Local energies for Rydberg atoms with blockade on a graph of six sites and eleven bonds

The bonds ⟨ij⟩ are 1–2, 1–3, 2–3, 2–4, 2–5, 2–6, 3–4, 3–5, 3–6, 4–6, 5–6. Each atom is 0 or 1 (excited, at energy δ), and bonded atoms are never both excited. Each allowed flip has amplitude −g. Enclose the lowest eigenvalue E₀ for
  (a) g = 2; δ = −1
  (b) g = 2 on sites 1, 2, 3 and 1 elsewhere; δ = −4 on site 6, −2 on sites 4, 5 and 2 elsewhere
  (c) g = 1; δ = 1

Bounds are rounded outwards (lower ones down, upper ones up). Percentages come from the rounded numbers as printed.

(a) No off-diagonal element is positive, so by Perron–Frobenius some ground state is nonnegative and has every symmetry. Up to the site permutations (2 3) and (4 5), the amplitudes (with their weights) are ψ₁ on 000000 (1), ψ₂ on 100000 (1), ψ₃ on 010000 (2), ψ₄ on 000100 (2), ψ₅ on 000001 (1), ψ₆ on 100100 (2), ψ₇ on 100001 (1), ψ₈ on 000110 (1), ψ₉ on 100110 (1). The weight w counts the configurations that share an amplitude. H is symmetric for the squared norm Σ wψ², and ⟨H⟩ = Σ wψ(Hψ)/Σ wψ². On the amplitudes, H acts as
  (Hψ)₁ = −2ψ₂ − 4ψ₃ − 4ψ₄ − 2ψ₅
  (Hψ)₂ = −2ψ₁ − ψ₂ − 4ψ₆ − 2ψ₇
  (Hψ)₃ = −2ψ₁ − ψ₃
  (Hψ)₄ = −2ψ₁ − ψ₄ − 2ψ₆ − 2ψ₈
  (Hψ)₅ = −2ψ₁ − ψ₅ − 2ψ₇
  (Hψ)₆ = −2ψ₂ − 2ψ₄ − 2ψ₆ − 2ψ₉
  (Hψ)₇ = −2ψ₂ − 2ψ₅ − 2ψ₇
  (Hψ)₈ = −4ψ₄ − 2ψ₈ − 2ψ₉
  (Hψ)₉ = −4ψ₆ − 2ψ₈ − 3ψ₉
The row sums are −12, −9, −3, −7, −5, −8, −6, −8, −9, so E₀ ≥ −12 (Gershgorin).

For any positive ψ, the lowest level is a weighted average of the entry-by-entry ratios Hψ/ψ, as the overlap of ψ with that nonnegative ground state shows. So the least ratio is a lower bound (Barta), while ⟨H⟩ is an upper bound. ψ = (5, 4, 2, 4, 2, 4, 2, 4, 5) gives Hψ = (−36, −34, −12, −30, −16, −34, −16, −34, −39), with ratios −7.2, −8.5, −6, −7.5, −8, −8.5, −8, −8.5, −7.8. The least gives E₀ ≥ −17/2 = −8.5, and ⟨H⟩ = (−180 − 136 − 48 − 240 − 32 − 272 − 32 − 136 − 195)/(25 + 16 + 8 + 32 + 4 + 32 + 4 + 16 + 25) = −1271/162 ≤ −7.8456.

ψ = (16, 17, 5, 14, 7, 17, 8, 16, 20) gives Hψ = (−124, −133, −37, −112, −55, −136, −64, −128, −160), with ratios of about −7.75, −7.82, −7.4, −8, −7.86, −8, −8, −8, −8. The least gives E₀ ≥ −8, and ⟨H⟩ = (−1984 − 2261 − 370 − 3136 − 385 − 4624 − 512 − 2048 − 3200)/(256 + 289 + 50 + 392 + 49 + 578 + 64 + 256 + 400) = −9260/1167 ≤ −7.9348.

Hence −8 ≤ E₀ ≤ −7.9348, a gap of 1.3% of the trial energy's depth below the best unsymmetrized configuration (at −3). Numerically (uncertified) E₀ ≈ −7.9387, so the lower bound has 94% of the slack.

(b) Now
  (Hψ)₁ = −2ψ₂ − 4ψ₃ − 2ψ₄ − ψ₅
  (Hψ)₂ = −2ψ₁ + 2ψ₂ − 2ψ₆ − ψ₇
  (Hψ)₃ = −2ψ₁ + 2ψ₃
  (Hψ)₄ = −ψ₁ − 2ψ₄ − 2ψ₆ − ψ₈
  (Hψ)₅ = −ψ₁ − 4ψ₅ − 2ψ₇
  (Hψ)₆ = −ψ₂ − 2ψ₄ − ψ₉
  (Hψ)₇ = −ψ₂ − 2ψ₅ − 2ψ₇
  (Hψ)₈ = −2ψ₄ − 4ψ₈ − 2ψ₉
  (Hψ)₉ = −2ψ₆ − 2ψ₈ − 2ψ₉
The row sums are −9, −3, 0, −6, −7, −4, −5, −8, −6, so E₀ ≥ −9.

ψ = (3, 2, 1, 3, 3, 2, 2, 6, 4) gives Hψ = (−17, −8, −4, −19, −19, −12, −12, −38, −24), with ratios of about −5.67, −4, −4, −6.33, −6.33, −6, −6, −6.33, −6. The least gives E₀ ≥ −19/3 ≥ −6.3334, and ⟨H⟩ = (−51 − 16 − 8 − 114 − 57 − 48 − 24 − 228 − 96)/(9 + 4 + 2 + 18 + 9 + 8 + 4 + 36 + 16) = −321/53 ≤ −6.0566.

ψ = (7, 4, 2, 9, 8, 6, 5, 19, 12) gives Hψ = (−42, −23, −10, −56, −49, −34, −30, −118, −74), with ratios of about −6, −5.75, −5, −6.22, −6.125, −5.67, −6, −6.21, −6.17. The least gives E₀ ≥ −56/9 ≥ −6.2223, and ⟨H⟩ = (−294 − 92 − 40 − 1008 − 392 − 408 − 150 − 2242 − 888)/(49 + 16 + 8 + 162 + 64 + 72 + 25 + 361 + 144) = −5514/901 ≤ −6.1198.

Hence −6.2223 ≤ E₀ ≤ −6.1198, a gap of 4.8% of the trial energy's depth below the best unsymmetrized configuration (at −4). Numerically E₀ ≈ −6.1303, so the lower bound has 90% of the slack.

(c) Now
  (Hψ)₁ = −ψ₂ − 2ψ₃ − 2ψ₄ − ψ₅
  (Hψ)₂ = −ψ₁ + ψ₂ − 2ψ₆ − ψ₇
  (Hψ)₃ = −ψ₁ + ψ₃
  (Hψ)₄ = −ψ₁ + ψ₄ − ψ₆ − ψ₈
  (Hψ)₅ = −ψ₁ + ψ₅ − ψ₇
  (Hψ)₆ = −ψ₂ − ψ₄ + 2ψ₆ − ψ₉
  (Hψ)₇ = −ψ₂ − ψ₅ + 2ψ₇
  (Hψ)₈ = −2ψ₄ + 2ψ₈ − ψ₉
  (Hψ)₉ = −2ψ₆ − ψ₈ + 3ψ₉
The row sums are −6, −3, 0, −2, −1, −1, 0, −1, 0, so E₀ ≥ −6.

ψ = (6, 4, 2, 3, 3, 2, 2, 2, 2) gives Hψ = (−17, −8, −4, −7, −5, −5, −3, −4, 0), with ratios of about −2.83, −2, −2, −2.33, −1.67, −2.5, −1.5, −2, 0. The least gives E₀ ≥ −17/6 ≥ −2.8334, and ⟨H⟩ = (−102 − 32 − 16 − 42 − 15 − 20 − 6 − 8)/(36 + 16 + 8 + 18 + 9 + 8 + 4 + 4 + 4) = −241/107 ≤ −2.2523.

ψ = (20, 10, 6, 9, 7, 5, 4, 5, 3) gives Hψ = (−47, −24, −14, −21, −17, −12, −9, −11, −6), with ratios of about −2.35, −2.4, −2.33, −2.33, −2.43, −2.4, −2.25, −2.2, −2. The least gives E₀ ≥ −17/7 ≥ −2.4286, and ⟨H⟩ = (−940 − 240 − 168 − 378 − 119 − 120 − 36 − 55 − 18)/(400 + 100 + 72 + 162 + 49 + 50 + 16 + 25 + 9) = −2074/883 ≤ −2.3488.

Hence −2.4286 ≤ E₀ ≤ −2.3488, a gap of 3.4% of the trial energy's depth below the best unsymmetrized configuration (at 0). Numerically E₀ ≈ −2.3496, so the lower bound has 99% of the slack.